Five protons and five neutrons in the 0f7/2 shell with a quadrupole force: bounds on the lowest I = 5, T = 0 level

Five protons and five neutrons occupy one j = 7/2 orbit, a finite basis of 16 states. In MeV,
H = −n₀ − 0.81 n₁ − 0.47 n₂ − 0.05 n₃ + 0.33 n₄ + 0.52 n₅ + 0.33 n₆ − 0.47 n₇,
where n_J counts the pairs of angular momentum J = 0, …, 7 (isospin 1 for even J, 0 for odd). The pair energies are those of a pure quadrupole–quadrupole attraction, rounded. Bound E, the lowest of the twelve levels with total spin I = 5 and isospin T = 0.

Bounds are rounded outwards (lower ones down, upper ones up), and the certificate's collected terms down. Gaps and percentages come from the printed numbers.

⟨H⟩ depends only on the mean n_J ≥ 0, so minimizing it under any conditions that every state obeys bounds E from below. There are 10·9/2 = 45 pairs, so E ≥ 45·(−1) = −45. Written as a sum over pairs, T² fixes Y = n₀ + n₂ + n₄ + n₆ at T(T + 1)/2 + 3·10·8/8 = 30. Likewise I² fixes X = 2 n₁ + 6 n₂ + 12 n₃ + 20 n₄ + 30 n₅ + 42 n₆ + 56 n₇ at I(I + 1) + 10·8·j(j + 1) = 30 + 1260 = 1290. These sum rules give −22.80, at n₀ = 135/7, n₆ = 75/7 and n₇ = 15.

The square of the rank-k multipole operator (k = 2, …, 7) can't be negative. Recoupled into pairs, it is G_k = 10 + 2 Σ R_k(J) n_J ≥ 0, with R_k(J) = −8(−1)^J{7/2 7/2 J; 7/2 7/2 k} (a 6j symbol). The isovector one (k ≥ 1) is G′_k = 30 + 2 (Σ_(J even) − 3 Σ_(J odd)) R_k(J) n_J ≥ 0. The six holes form pairs too. In a channel of w = 2J + 1 (singlet) or 3(2J + 1) (triplet) states, reordering the operators counts h_J = n_J + w(1 − 2·10/16) ≥ 0 of them, so n₀ ≥ 3/4, n₁ ≥ 3/4, n₂ ≥ 15/4, n₃ ≥ 7/4, n₄ ≥ 27/4, n₅ ≥ 11/4, n₆ ≥ 39/4 and n₇ ≥ 15/4. The SO(5) quasi-spin Casimir gives n₀ = [(10 − v)(12 − v)/4 + t(t + 1)]/8 at seniority v and reduced isospin t. State counting allows (v, t) = (2, 0), (4, 1) and (6, 0), with n₀ = 5/2, 7/4 and 3/4, so n₀ ≤ 5/2.

Of these 22 inequalities the minimum violates 13. Each step imposes the violated one that raises the bound most. Only the closest runners-up are named, and bounds come from the unrounded minima.
1. G₇ = 10 − (12870 n₀ − 10010 n₁ + 6006 n₂ − 2730 n₃ + 910 n₄ − 210 n₅ + 30 n₆ − 2 n₇)/6435 is −28.6 there. Imposing G₇ ≥ 0 gives E ≥ −13.29, at n₀ ≈ 10.36, n₁ ≈ 6.94, n₆ ≈ 19.64 and n₇ ≈ 8.06. In its place, G′₃ (which was −39) would give −15.35, G′₁ (which was −71) would give −15.67 and n₀ ≤ 5/2 would give −16.15.
2. G′₂ = 30 + (210 n₀ − 510 n₁ + 98 n₂ − 30 n₃ − 70 n₄ + 330 n₅ − 70 n₆ − 294 n₇)/105 is −19 there. Imposing G′₂ ≥ 0 gives E ≥ −8.98, at n₁ ≈ 3.22, n₂ ≈ 16.10, n₅ ≈ 2.17, n₆ ≈ 13.90 and n₇ ≈ 9.61. In its place, n₅ ≥ 11/4 would give −9.46, G′₇ (which was −23) would give −10.62 and n₄ ≥ 27/4 would give −10.63.
3. Imposing n₄ ≥ 27/4 gives E ≥ −6.02, at n₁ ≈ 2.15, n₂ ≈ 13.32, n₄ = 27/4, n₅ = 117/46, n₆ = 457/46 and n₇ ≈ 10.31. In its place, G₃ (which was −5.8) would give −7.53.
4. Imposing n₃ ≥ 7/4 gives E ≥ −5.56, at n₁ ≈ 1.43, n₂ ≈ 12.88, n₃ = 7/4, n₄ = 27/4, n₅ ≈ 1.67, n₆ ≈ 10.37 and n₇ ≈ 10.15. In its place, G′₁ (which was −25) would give −6.00.
5. Imposing n₅ ≥ 11/4 gives E ≥ −5.09, at n₀ ≈ 7.66, n₁ ≈ 3.54, n₃ = 7/4, n₄ = 27/4, n₅ = 11/4, n₆ ≈ 15.59 and n₇ ≈ 6.96. In its place, G′₁ (which was −21) would give −5.54.
6. G₃ = 10 − (462 n₀ + 286 n₁ + 22 n₂ − 186 n₃ − 202 n₄ + 6 n₅ + 238 n₆ − 98 n₇)/231 is −15.6 there. Imposing G₃ ≥ 0 gives E ≥ −4.41, at n₀ ≈ 2.48, n₁ ≈ 1.94, n₂ ≈ 8.44, n₃ = 7/4, n₄ = 27/4, n₅ = 11/4, n₆ ≈ 12.33 and n₇ ≈ 8.56. In its place, n₀ ≤ 5/2 would give −4.41.
7. G′₁ = 30 − (126 n₀ − 354 n₁ + 102 n₂ − 234 n₃ + 46 n₄ − 18 n₅ − 42 n₆ + 294 n₇)/63 is −7.09 there. Imposing G′₁ ≥ 0 gives E ≥ −3.66, at n₀ ≈ 1.713, n₁ = 59/24, n₂ ≈ 8.564, n₃ = 7/4, n₄ = 27/4, n₅ = 11/4, n₆ ≈ 12.973 and n₇ = 193/24.
Now all 22 hold, and G₇ and G′₂ are no longer tight. For a certificate, subtract the conditions with rounded multipliers, collect terms, and give all 45 pairs the lowest coefficient:
H ≥ H − 0.2322 h₄ − 0.363 h₃ − 1.086 h₅ − 0.1925 G₃ − 0.1057 G′₁ − 0.8032 (Y − 30) − 0.02051 (X − 1290)
≥ 50.6470 − 1.2068 n₀ − 1.2067 n₁ − 1.2068 n₂ − 1.2068 n₃ − 1.2068 n₄ − 1.2065 n₅ − 1.2068 n₆ − 1.2070 n₇
≥ 50.6470 − 45·1.2070 ≥ −3.67. The unrounded certificate, which isn't printed, proves the stronger −3.66.
Leaving out one group at a time, the linear program falls to −5.35 without the hole pairs, to −4.41 without the G′_k and to −3.97 without the odd-rank G_k, and can spare seniority or the even-rank G_k.

Trial states in this sector bound E from above. The best I = 5, T = 0 vector in 155 determinants (30 ms), with n_J ≈ 1.47, 1.67, 7.60, 2.70, 8.10, 3.35, 12.83, 7.27, gives E ≤ −1.30. (A state of greatest G₂ does as well, to two decimals.) The best vector's excess of 2.37 MeV over −3.67 comes from the certificate's terms (multiplier times value in the unrounded state), led by 1.086·0.603 for h₅ (28%), 0.1925·3.30 for G₃ (27%), 0.1057·3.86 for G′₁ (17%), 0.363·0.951 for h₃ (15%) and 0.2322·1.35 for h₄ (13%).

For O of the form a†a†a† (T1) or a†a†a (T2), the three-body terms of O†O + OO† ≥ 0 cancel, which leaves 37 matrix conditions on the n_J, of size ≤ 8. Step 7 violates 17, above all T2 at rank 1/2 and isospin 1/2. That one implies −105 n₀ − 101 n₁ − 5 n₂ + 135 n₃ + 115 n₄ − 20 n₅ − 77 n₆ + 40 n₇ ≥ 0, where step 7 has −191, and this cut alone gives −3.05. With all 37, a minimum (uncertified) has n_J ≈ 2.29, 1.75, 6.73, 2.76, 7.92, 3.13, 13.06, 7.36.
conditions | E ≥ | gap | time
sum rules | −22.80 | 569% | <1 ms
linear program | −3.66 | 62% | 3 ms
+ T1 | −3.45 | 57% | 30 ms
+ T2 | −1.91 | 16% | 70 ms
Gaps to the upper bound are shares of the 3.78 MeV of binding below 2.48, the mean energy of all T = 0 states. So −1.91 ≤ E ≤ −1.30 MeV, with the lower bound from the T2 row, whose own certificate isn't printed.

Adding ⟨H⟩ ≤ −1.3 and extremizing each n_J encloses its mean in the true lowest state.
J | linear program | + T1, T2
0 | 0.75 to 2.50 | 0.83 to 2.50
1 | 0.75 to 3.22 | 1.20 to 2.39
2 | 4.73 to 9.69 | 5.68 to 9.05
3 | 1.75 to 4.58 | 1.88 to 3.68
4 | 6.75 to 11.35 | 7.06 to 9.20
5 | 2.75 to 4.93 | 2.86 to 3.95
6 | 11.28 to 14.81 | 12.57 to 13.49
7 | 6.49 to 8.05 | 6.97 to 7.38